Temple's bound for an excited level of He₄H₃¹⁰⁺ as a piece of the face-centred cubic lattice

Nuclei 1–7, of charges 2, 2, 2, 2, 1, 1, 1, are fixed at (0,1,1), (0,1,3), (1,0,1), (1,0,3), (1,1,0), (1,1,2) and (2,2,2), in units of 1.5/√2. An electron in ℝ³, at distances r₁, …, r₇ from them, has H = −½Δ − 2/r₁ − 2/r₂ − 2/r₃ − 2/r₄ − 1/r₅ − 1/r₆ − 1/r₇ in atomic units. We enclose the lowest level E that transforms like x−y under Cs, about the centroid, from a trial function's mean ⟨H⟩ and variance σ².

Bounds are rounded outwards (lower ones down, upper ones up), and gaps come from the printed numbers. Each basis's ⟨H⟩ and Eckart's numerator are rounded up, and ρ and Eckart's denominator down.

The point group Cs makes the sites within {1,3} and {2,4} equivalent. The distances, which the sums use unrounded, are
site | to 1 | to 2 | to 3 | to 4 | to 5 | to 6 | to 7 | others' charge/distance, summed
1 | 0 | 2.12 | 1.5 | 2.60 | 1.5 | 1.5 | 2.60 | 4.76
2 | 2.12 | 0 | 2.60 | 1.5 | 3.35 | 1.5 | 2.60 | 4.40
5 | 1.5 | 3.35 | 1.5 | 3.35 | 0 | 2.12 | 2.60 | 4.72
6 | 1.5 | 1.5 | 1.5 | 1.5 | 2.12 | 0 | 1.5 | 6.47
7 | 2.60 | 2.60 | 2.60 | 2.60 | 2.60 | 1.5 | 0 | 4.13

All trial functions below have E's symmetry. If ρ is at most the next level of that symmetry, then ⟨(H−E)(H−ρ)⟩ ≥ 0, so E ≥ ⟨H⟩ − σ²/(ρ − ⟨H⟩) once ⟨H⟩ < ρ. Birman–Schwinger with N Sturmian shells on each of the 7 sites and a bounded tail certifies these floors under the first three such levels:
N | lowest | second | third | time
2 | −12.5 | −12.5 | −8.08 | 20 ms
4 | −7.50 | −7.38 | −4.89 | 20 ms
6 | −6.55 | −6.22 | −4.32 | 70 ms
8 | −6.38 | −5.96 | −4.19 | 0.4 s
10 | −6.326 | −5.874 | −4.149 | 2.0 s
So take ρ = −5.88.

As a first trial function u, add up
3e^(−0.5rᵢ²) + 10e^(−2.5rᵢ²) + 6e^(−15rᵢ²) for i = 1, and its negative for i = 3;
e^(−0.5rᵢ²) + 3e^(−2.5rᵢ²) + 2e^(−15rᵢ²) for i = 2, and its negative for i = 4.
With T = −½Δ and V = T − H, normalized u has ⟨T⟩ = 2.989, ⟨V⟩ = 9.116, ‖Tu‖² = 24.15, 2⟨Tu,Vu⟩ = 84.50 and ⟨V²⟩ = 103.14. So ⟨H⟩ is in [−6.127, −6.126] and σ² = ‖Hu‖² − ⟨H⟩² ≈ 24.15 − 84.50 + 103.14 − 37.54, from unrounded integrals, is at most 5.26, which gives E ≥ −6.127 − 5.26/0.246 ≥ −27.6.

Now give each site Gaussians with exponents 0.05×2.5ʲ, j = 0–32 for s, 0–16 for p, 0–7 for d and 2–5 for f, and keep their combinations of that symmetry; the interval integrals take 22 s. Temple uses the Ritz vector, and Lehmann's bound is Temple's maximized over the basis, which grows in j or in angular momentum, whichever gives the smaller σ². The split is the percentage of σ² within 0.05 of a site, from 0.05 to 0.5, and beyond 0.5 (uncertified).
basis | size | ⟨H⟩ | σ² ≤ | split | Temple | Lehmann | its gap/(−E)
s, j≤4 | 10 | −5.993 | 6.18 | 36/52/12 | −60.69 | −58.59 | 838%
s, j≤7 | 16 | −6.177 | 3.85 | 81/13/6 | −19.14 | −17.80 | 185%
s, j≤11 | 24 | −6.181 | 0.951 | 72/5/23 | −9.35 | −9.21 | 48%
s, j≤16 | 34 | −6.181 | 0.331 | 22/11/67 | −7.29 | −7.21 | 16%
sp, j≤16 | 187 | −6.271 | 0.0971 | 68/6/26 | −6.52 | −6.51 | 3.8%
sp, j≤21 | 197 | −6.2710 | 0.0387 | 20/14/66 | −6.370 | −6.351 | 1.3%
spd, j≤21 | 325 | −6.2746 | 0.00906 | 75/5/20 | −6.298 | −6.296 | 0.34%
spd, j≤26 | 335 | −6.27467 | 0.00302 | 25/14/61 | −6.2824 | −6.2808 | 0.098%
spdf, j≤26 | 427 | −6.27480 | 0.000797 | 85/2/13 | −6.2769 | −6.2768 | 0.032%
spdf, j≤32 | 439 | −6.274804 | 0.000166 | 28/11/61 | −6.27523 | −6.27519 | 0.0062%
In the last row Temple's bound is 0.000166/0.395 ≈ 0.00042 under ⟨H⟩, and beats the Sturmian floor −6.326.

Raising the top exponent from 1.1×10⁹ to 2.7×10¹¹ divides σ² by 4.8 and lifts Temple's bound by 0.0017, while the unrounded ⟨H⟩ moves by less than 10⁻⁹. A missing cusp costs variance in proportion to (charge × ψ)² at the site. The best ψ has |ψ| = 1.2 at {1,3}, |ψ| = 0.46 at {2,4}, |ψ| < 0.0001 at {5}, |ψ| < 0.0001 at {6} and |ψ| < 0.0001 at {7}, which, counting every site, predicts shares of 87%, 13%, <1%, <1% and <1%; within 0.05 of the sites, the row spdf, j≤26 has 86%, 14%, <1%, <1% and <1%.

Leaving out some of the 439 functions moves the two unrounded bounds as follows:
left out | ⟨H⟩ rises by | Lehmann falls by
j>11 | 2.0×10⁻⁵ | 1.5
exponents up to 0.125 | 2.8×10⁻⁷ | 8.2×10⁻⁶
p | 0.0029 | 0.085
d | 0.0011 | 0.026
f | 0.00013 | 0.0040
those on {1,3} | 0.21 | 0.79
those on {2,4} | 0.026 | 0.023
those on {5} | 3.7×10⁻⁵ | 0.0017
those on {6} | 0.00033 | 0.013
those on {7} | 2.4×10⁻⁶ | 9.5×10⁻⁵

The second level's floor from N = 4, −7.38, is under E itself and can't serve as ρ. With ρ = −6.22 from N = 6, Temple's last gap would be 0.0030 in place of 0.00042. Lehmann's method with two levels under ρ = −4.15 gives E ≥ −6.27488. Its floor for the second level of this symmetry, with the second Ritz value, puts that level in [−5.797499, −5.797421], which is [0.47730, 0.47746] above E. By Eckart's inequality, at most (⟨H⟩ − E)/(ρ − E) ≤ 7.6×10⁻⁵/0.394 ≤ 0.00020 of the last Ritz vector's squared norm lies outside the true state. Altogether −6.27488 ≤ E ≤ −6.274804.